The two lowest ¹P° levels of He, with all forces screened at κ = 0.04

Two electrons move in continuous space around a fixed nucleus of charge 2. In atomic units,
H = p₁²/2 + p₂²/2 − 2exp(−0.04r₁)/r₁ − 2exp(−0.04r₂)/r₂ + exp(−0.04r₁₂)/r₁₂.
The ¹P° sector has L = 1, odd parity and symmetry in the positions of 1 and 2. Its continuum starts at E∞, the screened 1s energy of He⁺. Enclose its lowest levels E₁ ≤ E₂, relative to the binding energies Bₖ = E∞ − Eₖ, taking the bound on E₃ from a homotopy.

Bounds and the final ranges are rounded outwards (lower ends down, upper ends up), but Ritz values along the path to the nearest. Gaps, shortfalls and margins come from the printed numbers, unless stated otherwise.

The start. Dropping exp(−0.04r₁₂)/r₁₂ leaves H(0), two electrons in −2exp(−0.04r)/r. Counting nodes in interval arithmetic gives −1.92118443 ≤ E∞ ≤ −1.92118442. Every other orbital lies above −0.43, and twice that exceeds E∞, so below E∞ one electron stays in 1s. Screening raises a level by between 0 and 0.08:
orbital | Coulomb | screened ≥ | Coulomb + 0.08
2p | −0.500000 | −0.423855 | −0.420000
3p | −0.222222 | −0.151412 | −0.142222
4p | −0.125000 | −0.060937 | −0.045000
5p | −0.080000 | −0.023643 | 0
6p | −0.055556 | −0.007466 | 0.024444
7p | −0.040816 | −0.001201 | 0.039184
Adding E∞, the lowest ¹P° levels of H(0) are at least −2.34504 (1s2p), −2.07260 (1s3p), −1.98213 (1s4p), −1.94483 (1s5p), −1.92866 (1s6p) and −1.92239 (1s7p).

The homotopy. H(t) = H(0) + t exp(−0.04r₁₂)/r₁₂ increases with t, so a lower bound on a level holds for all later t. Each step picks a t at which level j is still under the known bound ρ on level j + 1, and bounds level j by Temple's inequality, Eⱼ ≥ ⟨H⟩ − σ²/(ρ − ⟨H⟩), for a function of 138 terms with variance σ². It starts from H(0)'s level 6, and rounds each bound down:
t | known | ⟨H(t)⟩ | σ² | new
0.425 | E₆ ≥ −1.92239 | −1.922747 | 1.40e-7 | E₅ ≥ −1.92314
0.765 | E₅ ≥ −1.92314 | −1.923684 | 3.61e-7 | E₄ ≥ −1.92435
1 | E₄ ≥ −1.92435 | −1.926623 | 7.32e-7 | E₃ ≥ −1.92695
So the index falls from 6 to 3, and that level's Ritz value at t = 1 is −1.92663.

The lowest Ritz values along the path, in the homotopy's space of 138 terms, with – for those above E∞:
t | E₁ | E₂ | E₃ | E₄ | E₅
0 | −2.34504 | −2.07259 | −1.98212 | −1.94483 | −1.92865
0.25 | −2.23471 | −2.02965 | −1.96228 | −1.93541 | −1.92463
0.5 | −2.14272 | −1.99420 | −1.94648 | −1.92846 | −1.92217
0.75 | −2.06777 | −1.96607 | −1.93465 | −1.92389 | –
1 | −2.00876 | −1.94496 | −1.92663 | −1.92155 | –

Temple and Lehmann. Take the bound on E₃ as ρ = −1.92695. No level lies between E₂ and ρ, so (H − E₂)(H + 1.92695) ≥ 0. Any ψ with ⟨H⟩ < −1.92695 and variance σ² then gives E₂ ≥ ⟨H⟩ − σ²/(−1.92695 − ⟨H⟩). Temple's bound uses the second Rayleigh–Ritz function, and Lehmann's the function that maximizes the right-hand side, among
ψ = [w₂P(Ω) + w₁P(Ω − 2)] exp(−2r₁ − 0.2r₂) + w₂P(Ω − 2) exp(−3r₁ − 3r₂) + (1 ↔ 2),
where wⱼ = xⱼ + iyⱼ, and each P(n) is any polynomial of degree n in r₁, r₂, r₁₂ (absent for n < 0). The table gives the Ritz upper bound, that function's variance, the two lower bounds, and the gap from Lehmann to Ritz.
Ω | terms | Ritz | σ² | Temple | Lehmann | gap/B₂ | seconds
1 | 4 | −1.9378 | 3.76e-4 | −1.973 | −1.955 | 0.72 | 0.05
2 | 12 | −1.9419 | 8.79e-4 | −2.001 | −1.9466 | 0.20 | 0.2
3 | 28 | −1.94396 | 0.001208 | −2.015 | −1.9462 | 0.094 | 0.4
4 | 55 | −1.94469 | 8.99e-4 | −1.996 | −1.9461 | 0.059 | 0.8
5 | 96 | −1.94489 | 4.17e-4 | −1.969 | −1.94590 | 0.043 | 2
6 | 154 | −1.94494 | 1.47e-4 | −1.9532 | −1.94570 | 0.032 | 5
At Ω = 2, by the unrounded values, Lehmann gives up about 0.0096 in ⟨H⟩ to cut σ² from 8.79e-4 to 7.68e-5. Interval arithmetic certifies −1.94570 ≤ E₂ ≤ −1.94494, and the upper bound gives the scale B₂ ≈ 0.02376.

A certificate of 9 terms:
ψ = (r₂ + 0.08r₁₂ − 0.092r₂² − 0.01r₂r₁₂ − 0.0025r₂³ + 0.00034r₁r₂² − 0.00056r₁²r₂ − 0.00035r₁r₁₂² + 0.000075r₁₂³) w₂ exp(−2r₁ − 0.2r₂) + (1 ↔ 2)
has ⟨H⟩ ≈ −1.93178 and σ² ≈ 6.98e-5. Subtracting 6.98e-5/0.00483 gives E₂ ≥ −1.9463, which is 0.057 B₂ short of the upper bound. Refitting without each term in turn, with unrounded coefficients, multiplies the shortfall by 2.6, 1.1, 1.5, 1.1, 1.3, 1.0, 1.0, 1.0, 1.0.

What mattered for E₂. With the space at Ω = 5 restricted in one way at a time, the unrounded bounds lie this far from the unrounded Ritz value at Ω = 6, in units of B₂:
restriction | terms | Ritz above | Lehmann below
full space | 96 | 0.0020 | 0.040
without exp(−3r₁ − 3r₂) | 76 | 0.0064 | 0.043
no r₁₂ in P | 41 | 0.014 | 0.051
even powers of r₁₂ in P | 60 | 0.0063 | 0.046
P linear in r₁₂ | 68 | 0.0022 | 0.041
P quadratic in r₁₂ | 84 | 0.0020 | 0.040
only the factor w₂ | 76 | 0.0025 | 0.041

Level 1. The lower bound on E₂ now serves as ρ = −1.9457, with
ψ = [w₂P(Ω) + w₁P(Ω − 2)] exp(−2r₁ − 0.85r₂) + w₂P(Ω − 2) exp(−3r₁ − 3r₂) + (1 ↔ 2).
Ω | terms | Ritz | σ² | Temple | Lehmann | gap/B₁ | seconds
0 | 1 | −1.933 | 0.0889 | – | – | – | 0.02
1 | 4 | −1.997 | 0.00980 | −2.19 | −2.17 | 2.0 | 0.04
2 | 12 | −2.007 | 0.00313 | −2.059 | −2.021 | 0.16 | 0.2
3 | 28 | −2.0085 | 6.38e-4 | −2.019 | −2.0104 | 0.022 | 0.3
4 | 55 | −2.00873 | 1.04e-4 | −2.0104 | −2.00894 | 0.0024 | 0.6
5 | 96 | −2.008759 | 1.26e-5 | −2.00896 | −2.008779 | 2.3e-4 | 2
6 | 154 | −2.0087617 | 1.35e-6 | −2.008784 | −2.0087633 | 1.8e-5 | 3
Up to Ω = 0 the Ritz value exceeds −1.9457, so no lower bound is given. At Ω = 2, by the unrounded values, Lehmann gives up about 9.5e-4 in ⟨H⟩ to cut σ² from 0.00313 to 8.72e-4. So −2.0087633 ≤ E₁ ≤ −2.0087617, and the upper bound gives the scale B₁ ≈ 0.08758.

A certificate of 8 terms:
ψ = (1 + 0.36r₂ + 0.39r₁₂ − 0.14r₁r₂ + 0.14r₁r₁₂ − 0.074r₁₂² + 0.036r₂³ + 0.0079r₂r₁₂²) w₂ exp(−2r₁ − 0.85r₂) + (1 ↔ 2)
has ⟨H⟩ ≈ −2.00809 and σ² ≈ 4.72e-4. Subtracting 4.72e-4/0.06239 gives E₁ ≥ −2.0157, which is 0.079 B₁ short of the upper bound. Refitted without each term in turn, the shortfall grows by factors of 6.7, 2.5, 4.0, 2.8, 2.8, 2.2, 8.8, 1.5.

Uncertified moments of three trial functions for E₁, where a cusp is the mean logarithmic slope of ψ at contact:
function | Ritz, Ω = 2 | Lehmann, Ω = 2 | Ritz, Ω = 6
⟨r₁⟩ = ⟨r₂⟩ | 2.753 | 2.636 | 2.955
⟨r₁₂⟩ | 4.824 | 4.594 | 5.225
⟨1/r₁₂⟩ | 0.2539 | 0.2644 | 0.2415
cusp in r₁ (Kato's value: −2) | −2.001 | −1.998 | −2.000

What the starting level buys:
start at t = 0 | steps in t | E₃ ≥ | margin over E₂'s upper bound, in B₂
E₃ ≥ −1.98213 | none | −1.98213 | too low
E₄ ≥ −1.94483 | 0.51 | −1.94716 | too low
E₅ ≥ −1.92866 | 0.46, 0.85 | −1.93212 | 0.54
E₆ ≥ −1.92239 | 0.425, 0.765, 1 | −1.92695 | 0.76

What follows. One unit of energy is about 27.211 eV, and the approximate values come from the lower ends. The last 2 columns show how far each lower bound falls short of the best upper one, divided by that level's scale.
k | Bₖ | ≈ Bₖ in eV | H(0) | Lehmann
1 | 0.0875772 to 0.0875789 | 2.38 | 3.8 | 1.8e-5
2 | 0.02375 to 0.02452 | 0.646 | 5.4 | 0.032
The third ¹P° level is bound by at most 0.0058.